Certifying the spin gap of a 10-site piece of the triangular lattice in the Hubbard model

The sites, with one orbital each, lie on a triangular grid:

   1   2   3
 4   5   6   7   8
               9  10

The 16 nearest-neighbour bonds are 1–2–3, 4–5–…–10, 1–4, 1–5, 2–5, 2–6, 3–6, 3–7, 7–9 and 8–10. The Hamiltonian is H = −t Σ hᵢⱼ + U Σ nᵢ↑nᵢ↓, where hᵢⱼ = Σσ (c†ᵢσ cⱼσ + h.c.) hops along a bond. Here t = 1 and U = 2, so energies are in units of t.

For 10 electrons in this finite lattice model, E(S) is the lowest energy with total spin S. Which spin lies lowest, and by how much?

Bounds are rounded outwards (lower ones down, upper ones up). Gaps and ratios come from the rounded numbers.

The one-electron levels are −3.445, −2.573, −1.480, 0, 0.471, 0.734, 1, 1.426, 1.775 and 2.092, so 10 free electrons close a shell below a gap of 0.263. Site by site, the frontier orbitals are (0.48, 0.24, 0.42, 0.03, −0.50, −0.52, 0.08, 0.03, 0.03, −0.12) at 0.471 and (0.25, 0.20, −0.49, −0.51, 0.12, −0.04, 0.19, 0.19, 0.19, −0.52) at 0.734. The odd ring on sites 7, 8 and 9 puts the graph outside Lieb's theorem. The table has the first four of the six possible spins.

S | multiplets | free electrons | E(S) ≤ (Lanczos vector)
0 | 19,404 | −14.05 | −9.540
1 | 29,700 | −13.79 | −9.388
2 | 12,375 | −12.79 | −8.967
3 | 1,925 | −9.89 | −6.983

The trial states suggest Δ = E(1) − E(0) ≈ 0.152, but a positive lower bound on Δ needs a lower bound on E(1) above −9.540. We minimize ⟨H⟩ over moments for which ⟨A†B⟩ is a positive semidefinite matrix, and verify the dual solution in interval arithmetic. The sector enters as ⟨A†Z⟩ = 0 for Z = Σnᵢ − 10 and the total Sᶻ − S and S⁺, which annihilate a multiplet's top state. Moments are averaged over the symmetry (8↔9). Rung 0 draws A and B from 1, cᵢσ, nᵢ, nᵢ↑nᵢ↓, cᵢ↑cᵢ↓ and the spins Sᵢ, and each later rung adds a family, all together with adjoints, spin-rotated images and i ↔ j.

rung | added | moments | seconds | E(0) ≥ | E(1) ≥ | Δ ≥ | Δ ≤
0 | – | 276 and 505 | 0.2 | −13.678 | −13.472 | −3.932 | 4.290
1 | nᵢ↓cᵢ↑ on the 10 sites | 386 and 725 | 0.3 | −10.626 | −10.309 | −0.769 | 1.238
2 | Sᶻᵢcⱼ↑ + S⁻ᵢcⱼ↓ on the 16 bonds | 1059 and 2166 | 3.5 | −9.920 | −9.782 | −0.242 | 0.532
3 | Sᶻᵢcₖ↑ + S⁻ᵢcₖ↓ on the 12 pairs i, k two bonds apart | 1888 and 4057 | 20 | −9.777 | −9.661 | −0.121 | 0.389

No rung proves Δ > 0: the last leaves 0.273 between the bounds on E(1), which is 1.8 times the expected gap. The differences of each rung's two lower bounds, 0.317, 0.138 and 0.116 from rung 1 on, are only estimates. At rung 2, a rotation-invariant mixture with only ⟨S²⟩ ≥ 2 has 1059 moments and gives E(1) ≥ −9.922, a loss of 0.140. Keeping Sᶻ = 1 but dropping the condition on S⁺ gives −9.782, with no loss at these digits.

Some uncertified moments at rung 3, beside the symmetry-averaged trial states', are:

moment | S = 0, optimum | S = 0, trial | S = 1, optimum | S = 1, trial
⟨Sᶻ₁⟩ | 0.000 | 0.000 | 0.128 | 0.170
⟨Sᶻ₂⟩ | 0.000 | 0.000 | 0.043 | 0.003
⟨Sᶻ₃⟩ | 0.000 | 0.000 | 0.146 | 0.229
⟨Sᶻ₄⟩ | 0.000 | 0.000 | 0.086 | 0.141
⟨Sᶻ₅⟩ | 0.000 | 0.000 | 0.109 | 0.111
⟨Sᶻ₆⟩ | 0.000 | 0.000 | 0.109 | 0.120
⟨Sᶻ₇⟩ | 0.000 | 0.000 | 0.008 | −0.018
⟨Sᶻ₈⟩ | 0.000 | 0.000 | 0.140 | 0.006
⟨h₁₂⟩ | 0.930 | 0.982 | 0.853 | 0.879
⟨h₁₄⟩ | 1.052 | 1.202 | 0.986 | 0.838
⟨h₁₅⟩ | 0.523 | 0.283 | 0.723 | 0.818
⟨h₂₃⟩ | 0.968 | 1.124 | 0.837 | 0.715
⟨h₂₅⟩ | 0.514 | 0.398 | 0.602 | 0.573
⟨h₂₆⟩ | 0.548 | 0.467 | 0.644 | 0.679
⟨h₃₆⟩ | 0.591 | 0.329 | 0.768 | 0.800
⟨h₃₇⟩ | 0.908 | 0.970 | 0.860 | 0.786
electrons per orbital at 0.000 | 1.831 | 1.868 | 1.755 | 1.891
electrons per orbital at 0.471 | 1.417 | 1.853 | 1.089 | 1.008
electrons per orbital at 0.734 | 0.352 | 0.159 | 0.545 | 0.990
electrons per orbital at 1.000 | 0.310 | 0.025 | 0.556 | 0.038

For other values of U the first rungs give these lower bounds on Δ.

U | E(0) ≤ | E(1) ≤ | difference | rung 1 | rung 2
−8 | −44.505 | −39.678 | 4.827 | 2.759 | 3.070
−2 | −19.996 | −19.224 | 0.772 | 0.202 | 0.383
1 | −11.635 | −11.448 | 0.187 | −0.091 | 0.079
4 | −6.441 | −6.401 | 0.040 | −1.771 | −0.706
8 | −3.832 | −3.658 | 0.174 | −1.793 | −0.440
16 | −2.062 | −1.958 | 0.104 | −1.192 | −0.169